Bounds on the magnetization of the Hubbard model on a branched chain with four sites per cell at n = 1

Spin-½ electrons move on an infinite one-dimensional lattice with sites A, B, C and D in each cell. Each cell's bonds, with the far end's cell offset in brackets, are of two types:
  α: A–B, B–C
  β: B–D, B–D(1)
Coordination numbers are 1 for A and C, 4 for B, and 2 for D.

  H = −Σ_bonds t T_ij + Σ_sites (U/2) q_i²,

with T_ij = Σ_σ (c†_iσ c_jσ + h.c.) and q_i = n_i − 1. Here t = 1 and U = 2. There is n = 1 electron per site. Let m be twice the total Sᶻ per site, and e(m) the lowest energy per site at that m. How large can m be in a ground state, with and without a field term −b m?

Bounds are rounded outwards (lower ones down, upper ones up), and the lines' intercepts down; a tiny safety margin can shift even round values. Percentages come from the printed numbers, and the percentage of saturation is rounded up.

Lower bounds come from Anderson's argument. In a symmetry-averaged state equivalent terms have equal means, so one cell of H − 2bSᶻ has the same mean as any cluster operator h with the same total coefficient for each type of term. That mean is at least the lowest level of h over all particle numbers. The equivalent sites are A ~ C. The coefficients are optimized on the sites A0 B0 B1 D1, and then on A0 B0 C0 D0 A1 B1 C1 D1, there with T_ij and S_i·S_j allowed on further pairs (S_i the spin at i), in 13 s a point. Sites are named by position, so B1 is site B of cell 1. Upper bounds are from matrix-product states of bond dimension up to 56. The gap between the two is given relative to the energy 0.6949 that the lowest trial state gains over uncorrelated sites, filled at random so as to minimize just the on-site terms. These have energy 0.

At m = 1/4, with sites numbered from 1 as listed, the coefficients on four sites, at b = 0.22, round to
  h = −2 T_12 − 1.54 T_24 − 0.46 T_34 + 2 q_1² + 1.05 q_2² − 0.05 q_3² + q_4² − 0.88 Sᶻ_1 − 0.1 Sᶻ_2 − 0.34 Sᶻ_3 − 0.44 Sᶻ_4.
With 0, 1, 2, … electrons the lowest levels are about 4.00, −0.19, −3.05, −4.199, −4.196, −4.199, −3.05, −0.19, 4.00. The proved minimum gives e ≥ [−4.1989 + 0.22]/4 ≥ −0.9948. A separate certificate, not shown, has less rounded coefficients, and its own minimum over all particle numbers gives −0.9942.

At m = 5/6, the coefficients on four sites, at b = 1.8, round to
  h = −2 T_12 − 1.45 T_24 − 0.55 T_34 + 2 q_1² + 1.14 q_2² − 0.14 q_3² + q_4² − 7.2 Sᶻ_1 − 2.95 Sᶻ_2 − 0.65 Sᶻ_3 − 3.6 Sᶻ_4.
The levels are about 4.00, −2.72, −6.32, −7.195, −7.200, −7.195, −6.32, −2.72, 4.00. The proved minimum gives e ≥ [−7.2001 + 1.8 × 10/3]/4 ≥ −0.3001. A separate certificate with less rounded coefficients gives −0.2997.

The table's other lower bounds, including all those on 8 sites, come from separate certificates that are not shown. Unless stated otherwise, what follows uses the better lower bound in each row. Full polarization is m = 1. Each certificate holds at every m, as a line of slope b below e(m).
m | lower bound, 4 sites | lower bound, 8 sites | upper bound | gap | the better bound's line
0 | −1.0122 | −0.7151 | −0.6945 | 3.0% | −0.7151
1/4 | −0.9942 | −0.7151 | −0.6946 | 3.0% | −0.7151
1/2 | −0.7952 | −0.7152 | −0.6949 | 2.9% | −0.7202 + 0.01m
2/3 | −0.5992 | −0.5331 | −0.5030 | 4.3% | −1.3318 + 1.198m
3/4 | −0.4494 | −0.4295 | −0.3915 | 5.5% | −1.6783 + 1.665m
5/6 | −0.2997 | −0.2864 | −0.2674 | 2.7% | −1.7181 + 1.718m
The fully polarized state is a single product state, with e(1) = 0 exactly.

Without a field, no line may lie above a trial energy at the ground state's m. Here the state with m = 1/2 reaches −0.6949, so m ≤ (−0.6949 + 1.3318)/1.198 ≤ 0.54. That is 54% of saturation at most. The lattice is bipartite and half filled, so Lieb's theorem gives finite periodic samples a ground state with m up to 1/2, from sublattices of 1 and 3 sites per cell. By convexity and spin reversal e(0) is the minimum, so full polarization costs at least 0.0000 + 0.6949 = 0.6949 and at most 0.0000 + 0.7151 = 0.7151 per site. To beat the state with m = 5/6, saturation needs b ≥ (0.0000 + 0.2674)/(1/6) ≥ 1.604.

In a field, m minimizes e − bm. A line a + sm and a trial value Φ of e − bm then require a + (s − b)m ≤ Φ.
  At b = 0.3 the state with m = 1/2 reaches −0.8449, so m ≥ (−0.8449 + 0.7151)/(0 − 0.3) ≥ 0.43 and m ≤ (−0.8449 + 1.3318)/(1.198 − 0.3) ≤ 0.55.
  At b = 0.7 the state with m = 1/2 reaches −1.0449, so m ≥ (−1.0449 + 0.7151)/(0 − 0.7) ≥ 0.47 and m ≤ (−1.0449 + 1.3318)/(1.198 − 0.7) ≤ 0.58.
  At b = 1 the state with m = 1/2 reaches −1.1949, so m ≥ (−1.1949 + 0.7151)/(0 − 1) ≥ 0.47 and m ≤ (−1.1949 + 1.3318)/(1.198 − 1) ≤ 0.70.
  At b = 1.4 the state with m = 3/4 reaches −1.4415, so m ≥ (−1.4415 + 1.3318)/(1.198 − 1.4) ≥ 0.54 and m ≤ (−1.4415 + 1.7181)/(1.718 − 1.4) ≤ 0.87.

Convexity also brackets the field that holds a given m between chords (lower limits under 0.01 are left out):
  m = 1/4: b ≤ (−0.6949 + 0.7151)/0.25 ≤ 0.09
  m = 1/2: b ≤ (−0.5030 + 0.7152)/(1/6) ≤ 1.28
  m = 2/3: b ≥ (−0.5331 + 0.6949)/(1/6) ≥ 0.97 and b ≤ (−0.2674 + 0.5331)/(1/6) ≤ 1.60
  m = 3/4: b ≥ (−0.4295 + 0.6949)/0.25 ≥ 1.06 and b ≤ (0.0000 + 0.4295)/0.25 ≤ 1.72
  m = 5/6: b ≥ (−0.2864 + 0.5030)/(1/6) ≥ 1.29 and b ≤ (0.0000 + 0.2864)/(1/6) ≤ 1.72